28 free fermions in a floor plan of eleven rectangles

· · A · · ·
· B C D E ·
F G H I J K

The lettered columns are 2, 1, 1, 1, 2 and 2 wide, and the rows, from the top, 1, 1 and 1 high. Spinless fermions fill the lowest 28 levels λₙ of the continuum −∇² in their union, which has hard walls. Bound each level and the total energy. Which level is sin πx sin πy?

Bounds are rounded outwards (lower ones down, upper ones up). Gaps and percentages come from the printed bounds.

With area 15, the Li–Yau bound on the sum is 2π×28²/15 ≥ 328.4. Cutting the region into rectangles, and freeing each side that isn't entirely wall, lowers every level. A rectangle's levels are π² times the sum of (half-waves/length)² along x and y:

piece | size | hard on | levels/π²
A | 1×1 | left, right, top | 1 + (1/2)² = 5/4; too high: 1 + (3/2)² = 13/4
BCGH | 2×2 | bottom | 0 + (1/4)² = 1/16; (1/2)² + (1/4)² = 5/16; 0 + (3/4)² = 9/16; (1/2)² + (3/4)² = 13/16; 1 + (1/4)² = 17/16; 0 + (5/4)² = 25/16; 1 + (3/4)² = 25/16; (1/2)² + (5/4)² = 29/16; (3/2)² + (1/4)² = 37/16; 1 + (5/4)² = 41/16; too high: (3/2)² + (3/4)² = 45/16
DEIJ | 3×2 | bottom, top | 0 + (1/2)² = 1/4; (1/3)² + (1/2)² = 13/36; (2/3)² + (1/2)² = 25/36; 0 + 1 = 1; (1/3)² + 1 = 10/9; 1 + (1/2)² = 5/4; (2/3)² + 1 = 13/9; 1 + 1 = 2; (4/3)² + (1/2)² = 73/36; 0 + (3/2)² = 9/4; (1/3)² + (3/2)² = 85/36; too high: (2/3)² + (3/2)² = 97/36
F | 2×1 | left, bottom, top | (1/4)² + 1 = 17/16; (3/4)² + 1 = 25/16; (5/4)² + 1 = 41/16; too high: (1/4)² + 2² = 65/16
K | 2×1 | right, bottom, top | (1/4)² + 1 = 17/16; (3/4)² + 1 = 25/16; (5/4)² + 1 = 41/16; too high: (1/4)² + 2² = 65/16

Hard partitions raise every level:

piece | size | levels/π²
A | 1×1 | 1 + 1 = 2; too high: 1 + 2² = 5
BCDEGHIJ | 5×2 | (1/5)² + (1/2)² = 29/100; (2/5)² + (1/2)² = 41/100; (3/5)² + (1/2)² = 61/100; (4/5)² + (1/2)² = 89/100; (1/5)² + 1 = 26/25; (2/5)² + 1 = 29/25; 1 + (1/2)² = 5/4; (3/5)² + 1 = 34/25; (4/5)² + 1 = 41/25; (6/5)² + (1/2)² = 169/100; 1 + 1 = 2; (7/5)² + (1/2)² = 221/100; (1/5)² + (3/2)² = 229/100; (2/5)² + (3/2)² = 241/100; (6/5)² + 1 = 61/25; (3/5)² + (3/2)² = 261/100; (8/5)² + (1/2)² = 281/100; (4/5)² + (3/2)² = 289/100; (7/5)² + 1 = 74/25; 1 + (3/2)² = 13/4; (9/5)² + (1/2)² = 349/100; too high: (8/5)² + 1 = 89/25
F, K | 2×1 | (1/2)² + 1 = 5/4; 1 + 1 = 2; (3/2)² + 1 = 13/4; too high: (1/2)² + 2² = 17/4

Crouzeix–Raviart levels μₙ on triangles of diameter at most h give 1/λₙ ≤ 1/μₙ + (0.1893h)² (Liu). This proves λ₃₂ ≥ 36.8, which lets the Lehmann–Goerisch method turn 31 piecewise polynomial Ritz functions into lower bounds. Level by level, there are four lower bounds and two upper ones:

n | ≥ cut | ≥ enclosing 9×3 box | ≥ Liu | ≥ Lehmann | ≤ Ritz | ≤ partitioned
1 | 0.61 | 1.21 | 2.69 | 2.7091 | 2.7092 | 2.87
2 | 2.46 | 1.58 | 3.78 | 3.7975 | 3.7976 | 4.05
3 | 3.08 | 2.19 | 5.67 | 5.7013 | 5.7015 | 6.03
4 | 3.56 | 3.04 | 7.83 | 7.8983 | 7.8984 | 8.79
5 | 5.55 | 4.14 | 8.96 | 9.0532 | 9.0533 | 10.27
6 | 6.85 | 4.50 | 10.34 | 10.4366 | 10.4367 | 11.45
7 | 8.01 | 4.87 | 10.62 | 10.7067 | 10.7068 | 12.34
8 | 9.86 | 5.48 | 11.31 | 11.3998 | 11.3999 | 12.34
9 | 10.48 | 5.48 | 12.17 | 12.2616 | 12.2617 | 12.34
10 | 10.48 | 6.33 | 13.04 | 13.1469 | 13.1470 | 13.43
11 | 10.48 | 7.06 | 13.67 | 13.7977 | 13.7978 | 16.19
12 | 10.96 | 7.43 | 14.54 | 14.6826 | 14.6828 | 16.68
13 | 12.33 | 8.77 | 16.03 | 16.1820 | 16.1821 | 19.74
14 | 12.33 | 8.89 | 16.50 | 16.6590 | 16.6591 | 19.74
15 | 14.25 | 9.99 | 17.77 | 17.9595 | 17.9597 | 19.74
16 | 15.42 | 10.35 | 19.54 | 19.7391 | 19.7393 | 19.74
17 | 15.42 | 10.35 | 20.80 | 21.0871 | 21.0873 | 21.82
18 | 15.42 | 10.96 | 21.60 | 21.9157 | 21.9159 | 22.61
19 | 15.42 | 10.96 | 22.08 | 22.3707 | 22.3710 | 23.79
20 | 17.88 | 11.81 | 22.99 | 23.3404 | 23.3408 | 24.09
21 | 19.73 | 12.18 | 24.42 | 24.7995 | 24.7999 | 25.76
22 | 20.01 | 12.91 | 25.19 | 25.5609 | 25.5614 | 27.74
23 | 22.20 | 13.28 | 25.49 | 25.8829 | 25.8834 | 28.53
24 | 22.82 | 14.25 | 26.85 | 27.3206 | 27.3215 | 29.22
25 | 23.30 | 14.25 | 28.60 | 29.0941 | 29.0955 | 32.08
26 | 25.29 | 15.84 | 29.27 | 29.7467 | 29.7486 | 32.08
27 | 25.29 | 15.84 | 29.66 | 30.2065 | 30.2093 | 32.08
28 | 25.29 | 16.57 | 32.76 | 33.3988 | 33.4047 | 34.45

Below, bracketing sums the cut and partitioned columns, and the finer Liu row and the last row sum theirs. The other rows are separate runs. Rows with a polynomial degree use Lehmann–Goerisch and Ritz, on meshes that are plain or graded towards the re-entrant corners. Liu's totals are compared with the last upper bound.

method | size | total ≥ | total ≤ | gap/upper | time
bracketing | 5 and 4 pieces | 384 | 540 | 29% | –
Liu, h = 0.45 | 768 edges | 416.0 | – | 17% | 0.1 s
Liu, h = 0.11 | 12864 edges | 494.1 | – | 1.4% | 3.1 s
degree 2 | 225 functions | no bound, as Ritz value 31 is 38.99 | 525.2 | – | 20 ms
degree 3 | 541 functions | 492 | 503 | 2.2% | 60 ms
degree 3, graded | 949 functions | 495.8 | 502.2 | 1.3% | 90 ms
degree 5, graded | 3901 functions | 500.854 | 500.873 | 0.0038% | 0.5 s

The function sin πx sin πy vanishes on every grid line, so 2π² = 19.739… is an exact level. Only the enclosure of λ₁₆ contains it, so it is that level, and simple. It has 15 nodal domains, where Courant's theorem allows 16.